Is there a gap in a qubit chain with the moves 001 ↔ 100 and 011 ↔ 110?

Each site of an infinite chain has the states |0⟩, |1⟩, and H = Σhᵢ, where hᵢ acts on 3 consecutive sites as 3P₁ + 3P₂ + P₃, with orthogonal projectors on
P₁: |001⟩ − |100⟩
P₂: |011⟩ − 2|110⟩
P₃: |010⟩
Bound Δ, the infimum of the positive spectrum over all finite defects and domain walls between zero-energy states.

All bounds are rounded outwards (lower ones down, upper ones up). The percentage width comes from the printed bounds, as does the percentage after “at least”, which is rounded down.

The moves conserve the count N(1). Up to period 3, the repeating patterns on which no term acts are 0 and 1.

Upper bounds. H maps a finite defect in such patterns only to other shapes and positions of it, and any positive level among these is at least Δ (z is the Bloch phase per step, tried at ±1). A search of hundreds of defects for low levels gave these examples:
- …000 1 000… only hops, in steps of 2. On it 2H = 8 − 3z − 3z⁻¹. At z = 1 this is 1.
- …111 0 111… only hops, in steps of 2. On it 5H = 15 − 6z − 6z⁻¹. At z = 1 this is 3/5.

On 4 sites, h₁+h₂ splits the strings on which it acts into connected classes:
0001 0100 (and 1 more with this spectrum): [[3,−3], [−3,5]]/2, characteristic polynomial 2x² − 8x + 3, eigenvalues (4 − √10)/2, (4 + √10)/2
0011 0110 1001 1100: [[21,−12,−15,0], [−12,30,0,−12], [−15,0,30,−15], [0,−12,−15,39]]/10, characteristic polynomial (x − 3)²(100x² − 600x + 81), eigenvalues (30 − 3√91)/10, 3 (×2), (30 + 3√91)/10
0101 (and 1 more with this spectrum): 1
0111 1101 (and 1 more with this spectrum): [[3,−6], [−6,12]]/5, eigenvalues 0, 3

On 5 sites, h₁+h₂+h₃ has these lowest classes:
00001 00100 10000: [[3,−3,0], [−3,8,−3], [0,−3,3]]/2, characteristic polynomial (2x − 3)(2x² − 11x + 3), eigenvalues (11 − √97)/4, 3/2, (11 + √97)/4
00010 01000: [[5,−3], [−3,5]]/2, eigenvalues 1, 4
00011 00110 01001 01100 10010 11000: [[21,−12,−15,0,0,0], [−12,45,0,−12,−15,0], [−15,0,40,−15,0,0], [0,−12,−15,45,0,−12], [0,−15,0,0,40,−15], [0,0,0,−12,−15,39]]/10, characteristic polynomial (2x − 9)(200x⁵ − 3700x⁴ + 24374x³ − 68853x² + 77697x − 22626), eigenvalues 0.434, 1.94, 3.40, 9/2, …
00101 10001 10100: [[5,−3,0], [−3,6,−3], [0,−3,5]]/2, characteristic polynomial (2x − 5)(2x² − 11x + 6), eigenvalues (11 − √73)/4, 5/2, (11 + √73)/4
00111 01101 10011 10110 11001 11100: [[21,−12,−15,0,0,0], [−12,30,0,0,−12,0], [−15,0,36,−12,−15,0], [0,0,−12,30,0,−12], [0,−12,−15,0,54,−15], [0,0,0,−12,−15,39]]/10, characteristic polynomial (5x − 9)(x − 3)(5x − 21)(50x³ − 600x² + 1728x − 243), eigenvalues 0.148, 9/5, 3, 21/5, …
01011 01110 11010: [[8,−6,0], [−6,15,−6], [0,−6,17]]/5, characteristic polynomial 25x³ − 200x² + 439x − 228, eigenvalues 0.754, 2.61, 4.64
10101: 1

A short certificate, checked exactly, is M = 0.17{h₁,h₂} + 0.43{h₂,h₃} + 0.4{h₃,h₄} + 0.49{h₁,h₃} + 0.51{h₂,h₄} + {h₁,h₄} + ΣᵢΣ_P aᵢ(P) g(P) Pᵢ ≥ 0, where h = Σg(P) P:
projector | g | a₁, a₂, a₃, a₄ | g − Σa
P₁ | 3 | 0.4, 0.67, 0.9, 0.77 | 0.26
P₂ | 3 | 0.43, 1, 0.82, 0.49 | 0.26
P₃ | 1 | 0.13, 0.6, 0.45, −0.44 | 0.26
The anticommutators have total weight 1 at each distance up to 3, as in H², and farther terms commute and have products ≥ 0. So the translates of M add up to at most H² − 0.26H, and Δ ≥ 0.26.

Lower bounds. Let εₘ be the least nonzero level of m consecutive terms with open ends. Terms more than 2 apart commute, so their products are ≥ 0, and ‖h‖ ≤ 3. Squaring the block and adding its translates, as Knabe did, then gives Δ ≥ (mεₘ − 2² × 3)/(m − 2), which no length below makes positive. More flexibly, a semidefinite program makes Σᵢⱼhᵢhⱼ/(m − |i − j|) − γΣhᵢ/m + Y⊗1 − 1⊗Y ≥ 0 on the block, where Y acts on the excited states of m − 1 terms, within each class of strings that they connect. Over all translates Y cancels and only distant products are missing, so H² ≥ γH and Δ ≥ γ.
m | largest matrix | εₘ ≥ | in the class of | unknowns in Y | γ | seconds
3 | 6 | 0.1481 | 00111 | 20 | 0.246 | 0.06
4 | 9 | 0.1534 | 001111 | 69 | 0.519 | 0.09
5 | 18 | 0.1523 | 0011111 | 224 | 0.599999 | 0.1
6 | 36 | 0.1511 | 00111111 | – | not run | 0.03
7 | 60 | 0.1502 | 001111111 | – | not run | 0.04
8 | 100 | 0.1496 | 0011111111 | – | not run | 0.08
9 | 200 | 0.1492 | 00111111111 | – | not run | 0.2

What mattered at m = 5. Each version of that inequality is limited by a worst block state (uncertified), whose products at distance 0, 1, … add up to about the best γ, in units of its energy. With Y = 0 it has 25, 54, 13, 7, 1% of its energy on successive terms, whereas Y forces equal shares.
version | % of its energy in the leading parts of h | products by distance | γ
Y = 0 | P₁: 73, P₂: 27 | 3.000, −4.093, 0.719, 0.030, ≈0 | none
no products beyond distance 2 | P₁: 52, P₃: 42, P₂: 6 | 2.153, −1.251, −0.551 | 0.351
full | P₂: 100 | 3.000, ≈0, −2.400, ≈0, ≈0 | 0.599999

So 0.599999 ≤ Δ ≤ 3/5, a width of under 0.001% of the upper bound. The level ε₉ ≤ 0.1493, with 25, 51, 14, 7, 2, 1, <1, <1, ≈0% of its energy on successive terms, lies at least 75% below Δ: the ends put it inside the bulk gap.